The 5gσ level of OB¹²⁺ at R = 1.2 bohr

An electron in ℝ³ has H = −½Δ − 8/r_A − 5/r_B in atomic units, with A and B fixed 1.2 apart. In ξ = (r_A+r_B)/1.2 and η = (r_B−r_A)/1.2, 5gσ has axial angular momentum m = 0, no node in ξ and 4 nodes in η. We enclose the 5gσ eigenvalue E.

Bounds are rounded outwards (lower ones down, upper ones up). Gaps and percentages come from the printed numbers, unless stated otherwise.

At R = 0 the level is the 5g state of charge 13, at −169/50. 1sσ, 2pσ, 3dσ, 4fσ and 5gσ never cross, so at large R they end at −32 (n = 1 on A), −25/2 (n = 1 on B), −8 (n = 2 on A), −32/9 (n = 3 on A) and −25/8 (n = 2 on B), 5gσ with parabolic numbers n₁ = 0, n₂ = 1. The united-atom series −169/50 − (2704/17325)R² estimates −3.605, without proof.

With E = −(25/18)p², 2r_Ar_B(H−E) splits into
X = −∂(ξ²−1)∂ + p²(ξ²−1) − 15.6ξ on ξ > 1 and Y = −∂(1−η²)∂ + p²(1−η²) − 3.6η on |η| < 1.
Let α be X's lowest eigenvalue, and β Y's fifth. Both grow with p, and they cancel at the p of 5gσ. So any p and λ with α ≥ λ ≥ −β prove E ≥ −(25/18)p², and the reverse inequalities prove the reverse.

For a lower bound take p = 1.63 and λ = −21.3, and put ν = 15.6/2p = 780/163 and x = 3.26(ξ−1). Expand in Laguerre functions, f = e^(−x/2) Σ cₖLₖ(x). X is the diagonal 6.52(k+1/2) − ν(ν−1) − 15.6, plus D†D with D = x d/dx + x/2 − 617/163. D†D is a sum of squares that link neighbouring k. Dropping the squares that reach k ≥ 4 can only lower X + 21.3. It leaves a diagonal tail ≥ 16.9 and this form, exact in the proof and rounded here:
−9.154c₀² − 2.634c₁² + 3.886c₂² + 10.41c₃² + (3.785c₀ + c₁)² + (2.785c₁ + 2c₂)² + (1.785c₂ + 3c₃)².
Gaussian elimination, here and below on the exact form, gives the pivots 5.17 (c₀), 3.36 (c₁), 1.83 (c₂), 3.69 (c₃). Each negative one counts an eigenvalue under λ, and with no negative pivot, α ≥ −21.3.

On series Σ (2l+1)uₗPₗ(η) of Legendre polynomials, Y − 21.3 has the form Σ [(2l+1)(l²+l−24.9)uₗ² + 3.6(l+1)(uₗ−uₗ₊₁)² + 2.6569(l+1)(l+2)(uₗ−uₗ₊₂)²/(2l+3)]. Dropping the squares that reach l ≥ 8 leaves a tail ≥ 47.1 and this symmetric 8×8 band matrix:
l | diagonal | to l+1 | to l+2 | pivot
0 | −19.53 | −3.6 | −1.771 | −19.5
1 | −54.71 | −7.2 | −3.188 | −54.0
2 | −70.17 | −10.8 | −4.555 | −69.1
3 | −56.01 | −14.4 | −5.904 | −54.3
4 | 0.1008 | −18 | −7.246 | 3.87
5 | 110.2 | −21.6 | −8.584 | 40.4
6 | 276.3 | −25.2 | – | 194
7 | 500.3 | – | – | 492
With 4 negative pivots, β ≥ 21.3 and E ≥ −(25/18)(1.63)² ≥ −3.691.

For an upper bound keep every square, but set the coefficients with k ≥ 4 or l ≥ 8 to zero, which can only raise α and β. At p = 1.62, λ = −21.4 and ν = 130/27, X + 21.4 gives
−9.328c₀² − 2.848c₁² + 3.632c₂² + 10.11c₃² + (3.815c₀ + c₁)² + (2.815c₁ + 2c₂)² + (1.815c₂ + 3c₃)² + (0.8148c₃)²,
which is about −0.53 at (c₀, c₁, c₂, c₃) = (−4, 5, −3, 1), so α < −21.4. Y − 21.4 gives Σ [(2l+1)(l²+l−25)uₗ² + 3.6(l+1)(uₗ−uₗ₊₁)² + 2.6244(l+1)(l+2)(uₗ−uₗ₊₂)²/(2l+3)]:
l | diagonal | to l+1 | to l+2 | pivot
0 | −19.65 | −3.6 | −1.750 | −19.7
1 | −55.05 | −7.2 | −3.149 | −54.4
2 | −70.75 | −10.8 | −4.499 | −69.7
3 | −56.82 | −14.4 | −5.832 | −55.1
4 | −0.9436 | −18 | −7.157 | 2.77
5 | 108.9 | −21.6 | −8.479 | 10.6
6 | 284.8 | −25.2 | – | −124
7 | 538.6 | – | – | 579
With 5 negative pivots, β < 21.4 and E < −3.645.

Keeping N Laguerre and L Legendre terms, and tuning p, gives these bounds on E. The spreads are the distances between the two bounds on α, and on β, at the true p.
N | L | α spread | β spread | lower | upper | gap/(−E) | time
0 | 0 | – | – | −9.39 | none | – | 9 ms
2 | 6 | 5 | 0.8 | −4.43 | −3.11 | 36% | 9 ms
3 | 8 | 0.6 | 0.002 | −3.73 | −3.60 | 3.6% | 8 ms
4 | 8 | 0.009 | 0.002 | −3.6572 | −3.6549 | 0.063% | 6 ms
5 | 10 | 5×10⁻⁶ | 4×10⁻⁷ | −3.6558831 | −3.6558819 | 3.3×10⁻⁵% | 9 ms
6 | 10 | 8×10⁻⁸ | 4×10⁻⁷ | −3.655882599 | −3.655882499 | 2.7×10⁻⁶% | 8 ms
The first row, with no squares, solves 2p + 7.8/p − 60.84/p² = −0.8. With long cuts but one whole group of squares omitted, the bound is −5.84 without D†D (60% too low), −4.62 without 3.6(1−η) (26% too low) and −3.97 without p²(1−η²) (8.6% too low). The estimate −3.605 was 1.4% too high.

Uncertified, the eigenfunctions of X and Y for 5gσ have ⟨ξ⟩ = 2.600, ⟨ξ²⟩ = 7.511, ⟨η⟩ = −0.044 and ⟨η²⟩ = 0.499. So ⟨1/r_A⟩ = (5/3)(2.600 − 0.044)/(7.511 − 0.499) = 0.608, ⟨1/r_B⟩ = (5/3)(2.600 + 0.044)/(7.511 − 0.499) = 0.628. Their unrounded values give ⟨−½Δ⟩ = 4.35 and, by the virial theorem, dE/dR = −0.58.

Going through the components of 5g, cuts that reach a gap of 0.01% before rounding give:
level | ξ, η nodes | p | N | L | E
5gσ | 0, 4 | 1.6 | 5 | 8 | [−3.6562, −3.6558]
5gπ | 0, 3 | 1.6 | 4 | 8 | [−3.5857, −3.5855]
5gδ | 0, 2 | 1.6 | 4 | 6 | [−3.4485, −3.4481]
5gφ | 0, 1 | 1.5 | 4 | 5 | [−3.2925, −3.2922]
5gγ | 0, 0 | 1.5 | 3 | 4 | [−3.1389, −3.1387]
This proves 5gσ < 5gπ < 5gδ < 5gφ < 5gγ.